The order of the low levels of Li₃H⁸⁺ (line with spacings R, 2R/3 and R, R = 1 bohr)

Two electrons move in the continuum around fixed nuclei: Li(1), Li(2), Li(3) and H lie on a line in that order, with spacings R, 2R/3 and R, where R = 1. In atomic units Ĥ = h₁ + h₂ + 1/r₁₂, with h = −∇²/2 − 3/r_Li(1) − 3/r_Li(2) − 3/r_Li(3) − 1/r_H. Energies omit the nuclear repulsion, 9/0.667 + 3/1 + 9/1 + 3/1.667 + 9/1.667 + 3/2.667 ≈ 33.82. The point group is C∞v, of whose rotations about the z axis only multiples of 45° are used to sort the states. Levels are numbered 1¹Σ⁺, 2¹Σ⁺, … in each sector. How much of their order can be proved?

Bounds are rounded outwards (lower ones down, upper ones up). Gaps come from the printed numbers.

The states of h below −2.27 are counted by the eigenvalues above 1 of its Birman–Schwinger kernel. Expanding that in 2024 Sturmians, with a bound on the rest, shows that eigenvalue number 32 is at most 0.981, so there are only 31: 11×σ + 6×π + 3×δ + φ. Gaussian orbitals |i⟩ approximate those, and 3×σ + 2×π more allow for correlation. Bounds on their residuals prove h ≥ Σ eᵢ|i⟩⟨i| − 2.27(1 − P), where P projects on all 38. These are the main ones used below, with their radius about the centre of charge, their mean inverse distance from each kind of centre (which shows where they sit) and their e:

orbital | √⟨r²⟩ | ⟨1/r_Li(1)⟩ | ⟨1/r_Li(2)⟩ | ⟨1/r_Li(3)⟩ | ⟨1/r_H⟩ | e
1σ | 0.558 | 0.88 | 2.78 | 2.27 | 0.72 | −13.113
2σ | 0.951 | 2.08 | 1.39 | 1.58 | 0.61 | −10.122
3σ | 1.01 | 1.86 | 1.81 | 1.60 | 0.72 | −8.414
1π | 0.997 | 0.80 | 1.28 | 1.12 | 0.61 | −6.662
4σ | 1.4 | 0.72 | 0.92 | 1.15 | 0.94 | −5.545

Without repulsion a configuration has its bare energy, the sum of its e. A state with an electron outside P is only known to lie above −13.113 − 2.27 = −15.383, a ceiling on every bound from these orbitals. Bazley's projection restores part of the repulsion: by Cauchy–Schwarz, 1/r₁₂ is at least the operator that is (Q r₁₂ Q)⁻¹ on a set Q of configurations and 0 elsewhere, so that replacement lowers every level. Here Q holds all 1444 products, and the true Ĥ in the same space gives upper bounds (47 s). Each gap is relative to the level's distance below the one-electron ion at −13.104.

level | leading configuration (uncertified) | its bare energy | lower | upper | gap
1¹Σ⁺ | (1σ)² 98% | −13.113 − 13.113 = −26.226 | −24.518 | −24.375 | 1.3%
1³Σ⁺ | 1σ 2σ 98% | −13.113 − 10.122 = −23.235 | −22.307 | −22.272 | 0.38%
2¹Σ⁺ | 1σ 2σ 92% | −13.113 − 10.122 = −23.235 | −21.981 | −21.891 | 1.0%
2³Σ⁺ | 1σ 3σ 98% | −13.113 − 8.414 = −21.527 | −20.515 | −20.457 | 0.79%
3¹Σ⁺ | 1σ 3σ 85% | −13.113 − 8.414 = −21.527 | −20.118 | −19.930 | 2.8%
4¹Σ⁺ | (2σ)² 90% | −10.122 − 10.122 = −20.244 | −19.029 | −18.884 | 2.5%
1³Π | 1σ 1π 99% | −13.113 − 6.662 = −19.775 | −18.779 | −18.743 | 0.64%
1¹Π | 1σ 1π 97% | −13.113 − 6.662 = −19.775 | −18.627 | −18.546 | 1.5%
3³Σ⁺ | 1σ 4σ 97% | −13.113 − 5.545 = −18.658 | −17.862 | −17.827 | 0.74%
5¹Σ⁺ | 1σ 4σ 96% | −13.113 − 5.545 = −18.658 | −17.764 | −17.684 | 1.7%
4³Σ⁺ | 2σ 3σ 98% | −10.122 − 8.414 = −18.536 | −17.756 | −17.707 | 1.1%

The same calculation puts every other level at −17.344 or above, so exactly 5·1 + 1·2 + 4·3 + 1·6 = 25 states lie lower, counting each level's spin and spatial degeneracy. The proved order is 1¹Σ⁺ < 1³Σ⁺ < 2¹Σ⁺ < 2³Σ⁺ < 3¹Σ⁺ < 4¹Σ⁺ < 1³Π < 1¹Π < 3³Σ⁺ < {5¹Σ⁺, 4³Σ⁺}, with overlapping enclosures in braces.

Separate Temple–Lehmann bounds with correlated Gaussians narrow 1¹Σ⁺ to [−24.384577, −24.384384], 1³Σ⁺ to [−22.274474, −22.274031], 2¹Σ⁺ to [−21.8999, −21.8974], 3¹Σ⁺ to [−19.9516, −19.9452], 4¹Σ⁺ to [−18.913, −18.899] and 1³Π to [−18.74803, −18.74659].

Where one configuration makes up at least half of both a triplet and a singlet of the same symmetry, the best of these enclosures test Hund's rule. The means are those of the pure configuration in each spin:

configuration | levels | ⟨r₁₂⟩ | ⟨1/r₁₂⟩ | singlet − triplet | lower level
1σ 2σ | 1³Σ⁺, 2¹Σ⁺ | 1.19, 0.927 | 0.979, 1.51 | [0.374131, 0.377074] | triplet
1σ 3σ | 2³Σ⁺, 3¹Σ⁺ | 1.12, 1.01 | 1.05, 1.60 | [0.5054, 0.5698] | triplet
1σ 1π | 1³Π, 1¹Π | 1.11, 0.991 | 1.05, 1.31 | [0.11959, 0.20203] | triplet
1σ 4σ | 3³Σ⁺, 5¹Σ⁺ | 1.39, 1.37 | 0.837, 1.00 | [0.063, 0.178] | triplet